A Peierls distortion of the Hubbard model on the two-leg ladder at n = 1

Spin-½ electrons move on an infinite one-dimensional lattice with sites A, B, C and D in each cell. Each cell's bonds, with the far end's cell offset in brackets, are of two types:
  α (legs): A–C, B–D, C–A(1), D–B(1)
  β (rungs): A–B, C–D
Each site has three bonds.

  H = −Σ_bonds t T_ij + Σ_sites (U/2) q_i²,

with T_ij = Σ_σ (c†_iσ c_jσ + h.c.) and q_i = n_i − 1. Here t = 1 and U = 5. There is n = 1 electron per site, and e is the ground-state energy per site. A static distortion multiplies t by 1 + u on A–C and D–B(1), and by 1 − u on B–D and C–A(1), at an elastic cost Ku² per site, with |u| ≤ 1. For which K does the minimum of Φ = e(u) + Ku² provably lie at u ≠ 0, and where?

Bounds on e, Φ and |u| are rounded outwards (lower ones down, upper ones up), and the limits on K down. Gaps come from the printed numbers.

Lower bounds come from Anderson's argument. In a symmetry-averaged state equivalent terms have equal means, so one cell of H has the same mean as any cluster operator h with the same total coefficient for each type of term. That mean is at least the lowest level of h over all particle numbers. All sites are equivalent. At u ≠ 0 only the symmetries that keep the distortion count, so some types split. The coefficients are optimized on the sites A0 C0 D0 A1, and then on A0 B0 C0 D0 A1 B1 C1 D1, there with T_ij and S_i·S_j allowed on further pairs (S_i the spin at i), in 5 s a point. Sites are named by position, so B1 is site B of cell 1. Upper bounds are from matrix-product states of bond dimension up to 56. The gap between the two is given relative to the energy 0.6088 that the undistorted trial state gains over uncorrelated sites, filled at random so as to minimize just the on-site terms. These have energy 0.

At u = 0, with sites numbered from 1 as listed, the coefficients on four sites round to
  h = −4(T_12 + T_24)/2 − 2 T_23 + 0.47(q_1² + q_4²)/2 + 9.3 q_2² + 0.23 q_3².
With 0, 1, 2, … electrons the lowest levels are about 10.00, −0.47, −3.21, −3.38, −3.531, −3.38, −3.21, −0.47, 10.00. The proved minimum gives e ≥ −3.5312/4 = −0.8828.

At u = 0.5, the coefficients on four sites round to
  h = −3 T_12 − T_24 − 2 T_23 + 1.74 q_1² + 8.26 q_2².
The levels are about 10.00, 0.13, −3.75, −3.922, −3.922, −3.922, −3.75, 0.13, 10.00. The proved minimum gives e ≥ −3.9223/4 ≥ −0.9806.

The table's other lower bounds, including all those on 8 sites, come from separate certificates that are not shown. Unless stated otherwise, what follows uses the better lower bound in each row.
u | lower bound, 4 sites | lower bound, 8 sites | upper bound | gap
0 | −0.8828 | −0.6661 | −0.6088 | 9.4%
0.1 | −0.8848 | −0.6723 | – | –
0.2 | −0.8945 | −0.6936 | −0.6593 | 5.6%
0.3 | −0.9137 | −0.7292 | −0.7070 | 3.6%
0.4 | −0.9424 | −0.7761 | −0.7625 | 2.2%
0.5 | −0.9806 | −0.8322 | −0.8240 | 1.3%
0.6 | −1.0279 | −0.8958 | −0.8907 | 0.84%
0.8 | −1.1471 | −1.0398 | −1.0372 | 0.43%
1 | −1.2899 | −1.2014 | – | –

The lattice distorts if some trial state has Φ below the lower bound at u = 0:
  u = 0.2: −0.6593 is too high
  u = 0.3: (−0.6661 + 0.7070)/0.3² proves it for K < 0.454
  u = 0.4: (−0.6661 + 0.7625)/0.4² proves it for K < 0.602
  u = 0.5: (−0.6661 + 0.8240)/0.5² proves it for K < 0.631
  u = 0.6: (−0.6661 + 0.8907)/0.6² proves it for K < 0.623
  u = 0.8: (−0.6661 + 1.0372)/0.8² proves it for K < 0.579
So u ≠ 0 for every K < 0.631. The bound from four sites would reach K < 0.241. If the trial energy at u = 0 were exact, the limit would be 1.262.

A symmetry reverses u, and e is concave in u since H is linear in it. So between grid points e lies above the chords of the lower bounds. At K = 0.51 the best trial state has Φ ≤ −1.0372 + 0.51 × 0.8² ≤ −0.7108.
range of u | slope of the chord | Φ is at least | verdict
0 to 0.1 | −0.062 | −0.6680 | excluded
0.1 to 0.2 | −0.213 | −0.6732 | excluded
0.2 to 0.3 | −0.356 | −0.6833 | excluded
0.3 to 0.4 | −0.469 | −0.6945 | excluded
0.4 to 0.5 | −0.561 | −0.7047 | excluded
0.5 to 0.6 | −0.636 | −0.7122 | possible
0.6 to 0.8 | −0.72 | −0.7180 | possible
0.8 to 1 | −0.808 | −0.7134 | possible
Solving for the crossings, and rounding outwards, leaves 0.56 ≤ |u| ≤ 0.87.

At K = 0.35, u = 0.8 gives Φ ≤ −0.8132, which leaves 0.78 ≤ |u| ≤ 1. At K = 1, u = 0.2 gives Φ ≤ −0.6193, which leaves |u| ≤ 0.4. At K = 3, u = 0 gives Φ ≤ −0.6088, which leaves |u| ≤ 0.16.